Ground-state bootstrap of a Kerr oscillator with four-photon driving

A bosonic mode a has, with no cut-off on the number of quanta,
  H = a†²a² − a†a + 0.1(a†⁴ + a⁴) − 0.1(a†³a + a†a³).
Bound its lowest eigenvalue E₀ on both sides.

Bounds, including derived ones, are rounded outwards (lower ones down, upper ones up). Widths, growth factors and percentages come from the printed numbers, and keep two significant digits.

Means are taken in a ground state, averaged over a → −a and complex conjugation, so they are real. The equation of motion is
  [a, H] = 0.4a†³ − 0.3a†²a + 2a†a² − 0.1a³ − a
For y(m, n) = ⟨a†ᵐaⁿ⟩, stationarity is the recursion
  −0.4n y(m + 3, n − 1) − 0.1(m − 3n) y(m + 2, n) + 2(m − n) y(m + 1, n + 1) − 0.1(3m − n) y(m, n + 2) + 0.4m y(m − 1, n + 3) − 0.6n(n − 1) y(m + 2, n − 2) + 0.3n(n − 1) y(m + 1, n − 1) + (m − n)(m + n − 2) y(m, n) − 0.3m(m − 1) y(m − 1, n + 1) + 0.6m(m − 1) y(m − 2, n + 2) − 0.4n(n − 2)(n − 1) y(m + 1, n − 3) + 0.1n(n − 2)(n − 1) y(m, n − 2) − 0.1m(m − 2)(m − 1) y(m − 2, n) + 0.4m(m − 2)(m − 1) y(m − 3, n + 1) − 0.1n(n − 3)(n − 2)(n − 1) y(m, n − 4) + 0.1m(m − 3)(m − 2)(m − 1) y(m − 4, n) = 0
Some of its first cases, as ⟨[O, H]⟩ = 0, are
  O = a²: −0.2⟨a⁴⟩ + 4.8⟨a†a³⟩ − 0.6⟨a†²a²⟩ + 1.2⟨a²⟩ − 0.6⟨a†a⟩ = 0
  O = a†a³: −0.4⟨a⁶⟩ + 5.2⟨a†²a⁴⟩ − 0.8⟨a†³a³⟩ + 7.6⟨a†a³⟩ − 1.8⟨a†²a²⟩ + 2.4⟨a²⟩ − 0.6⟨a†a⟩ = 0
  O = a⁴: −0.4⟨a⁶⟩ + 8⟨a†a⁵⟩ − 1.2⟨a†²a⁴⟩ + 1.6⟨a†³a³⟩ + 8⟨a⁴⟩ − 3.6⟨a†a³⟩ + 7.2⟨a†²a²⟩ − 2.4⟨a²⟩ + 9.6⟨a†a⟩ + 2.4 = 0
  O = a†a⁵: −0.4⟨a⁸⟩ − 0.2⟨a†a⁷⟩ + 8⟨a†²a⁶⟩ − 1.4⟨a†³a⁵⟩ + 2⟨a†⁴a⁴⟩ + 16⟨a†a⁵⟩ − 6⟨a†²a⁴⟩ + 12⟨a†³a³⟩ − 6⟨a†a³⟩ + 24⟨a†²a²⟩ + 12⟨a†a⟩ = 0
No operator lowers the ground energy, so ⟨O†[H, O]⟩ ≥ 0:
  O = a: −0.4⟨a⁴⟩ + 0.4⟨a†a³⟩ − 2⟨a†²a²⟩ + ⟨a†a⟩ ≥ 0
  O = a†: 0.4⟨a⁴⟩ − 0.4⟨a†a³⟩ + 2⟨a†²a²⟩ − 0.6⟨a²⟩ + 3⟨a†a⟩ − 1 ≥ 0
  O = a†a: −1.6⟨a⁴⟩ + 0.4⟨a†a³⟩ ≥ 0
  O = a²: −0.8⟨a†a⁵⟩ + 0.8⟨a†²a⁴⟩ − 4⟨a†³a³⟩ − 1.2⟨a⁴⟩ + 0.6⟨a†a³⟩ ≥ 0
  O = a†²: 0.8⟨a†a⁵⟩ − 0.8⟨a†²a⁴⟩ + 4⟨a†³a³⟩ + 2.8⟨a⁴⟩ − 4.6⟨a†a³⟩ + 24⟨a†²a²⟩ − 4.8⟨a²⟩ + 24⟨a†a⟩ ≥ 0

A product of two consecutive integers is nonnegative, so it may be subtracted:
  H − 0.545(a†a − 1)(a†a − 2) − 0.000792(a†a − 2)(a†a − 3) = 0.1(a†⁴ + a⁴) − 0.1(a†³a + a†a³) + 0.454208a†²a² + 0.093168a†a − 1.094752
This equals −1.17 + v†Gv, where the positive pivots of G's Gaussian elimination show that it is a sum of squares:
  v = (a², a†a, a†², 1), G = [0.406908, −0.0801, 0.1, 0.0317; −0.0801, 0.0226, −0.0199, −0.014116; 0.1, −0.0199, 0.0247, 0.0081; 0.0317, −0.014116, 0.0081, 0.025848], pivots ≈ 0.41, 0.0068, 1.2×10⁻⁴, 0.014
So E₀ ≥ −1.17. With squares only, the optimum has ⟨(a†a − 1)(a†a − 2)⟩ = −0.24, which no whole number of quanta allows. Imposing (a†a − 1)(a†a − 2) ≥ 0 and (a†a − 2)(a†a − 3) ≥ 0, chosen near the mean number of quanta that diagonalization gives, closes 65% of its distance from the best upper bound found below.

By themselves, squares O†O with O above degree 2 add nothing, since their leading terms can't cancel. They count in the rows that impose both ⟨O†O⟩ ≥ 0 and ⟨O†[H, O]⟩ ≥ 0, which do not use the products. The table has the least and greatest ⟨H⟩ that the constraints allow, for all O up to a degree, from exactly checked semidefinite duals. The width between them is relative to 0.762, the best upper bound's gain over the best coherent state, whose energy is about −0.323.

constraints | free moments | lower | upper | width | seconds
squares only | 5 | −1.281 | none | — | 0.02
squares and such products | 5 | −1.153 | none | — | 0.02
both, degree 2 | 6 | −1.281 | −0.128 | 1.5 | 0.04
both, degree 3 | 8 | −1.167 | −0.281 | 1.2 | 0.07
both, degree 4 | 10 | −1.0853499 | −0.952 | 0.17 | 0.09
both, degree 5 | 12 | −1.085348511 | −1.08505 | 3.9×10⁻⁴ | 0.1
both, degree 6 | 14 | −1.085348511 | −1.085348510 | 1.3×10⁻⁹ | 0.3

A trial state with 70 oscillator states gives E₀ ≤ −1.085348510. With constraints left out at degree 5, and a looser tolerance that alone can cost up to 8×10⁻⁹, each bound's distance from the opposite end of the best interval, [−1.085348511, −1.085348510], grows by the factor in brackets:

restriction | lower | upper
O above degree 2 only annihilates | −1.172 (×8.7×10⁷) | −0.128 (×3200)
O above degree 2 has at most one creation operator | −1.165 (×8.0×10⁷) | −0.145 (×3200)
⟨O†[H, O]⟩ ≥ 0 only to degree 4, stationarity kept | −1.085348517 (×7.0) | −1.064 (×72)
⟨O†O⟩ only to degree 4 | −1.085348523 (×13) | −1.08483 (×1.7)

With ⟨H⟩ at most the trial state's energy, the constraints bound other means, beside uncertified values.

mean of | certified at degree 5 | an optimum with squares only
a†a | [1.02299, 1.02300] | 1.43
a†²a² | [0.10924, 0.10925] | 0.63
a†² + a² | [0.19508, 0.19509] | 0.26

The best coherent state, rounded to a = −0.6 − 0.5i, gives E₀ ≤ −0.320. On the Fock states |1⟩, |3⟩, |5⟩,
  H = [−1, −0.1√6, 0.2√30; −0.1√6, 3, −0.6√5; 0.2√30, −0.6√5, 15],
and the vector (1, 0.04, −0.06) gives E₀ ≤ −1.0801. The ratio ⟨a†²a²⟩/⟨a†a⟩² is in [0.1043, 0.1044], so the number distribution is narrower than Poisson's.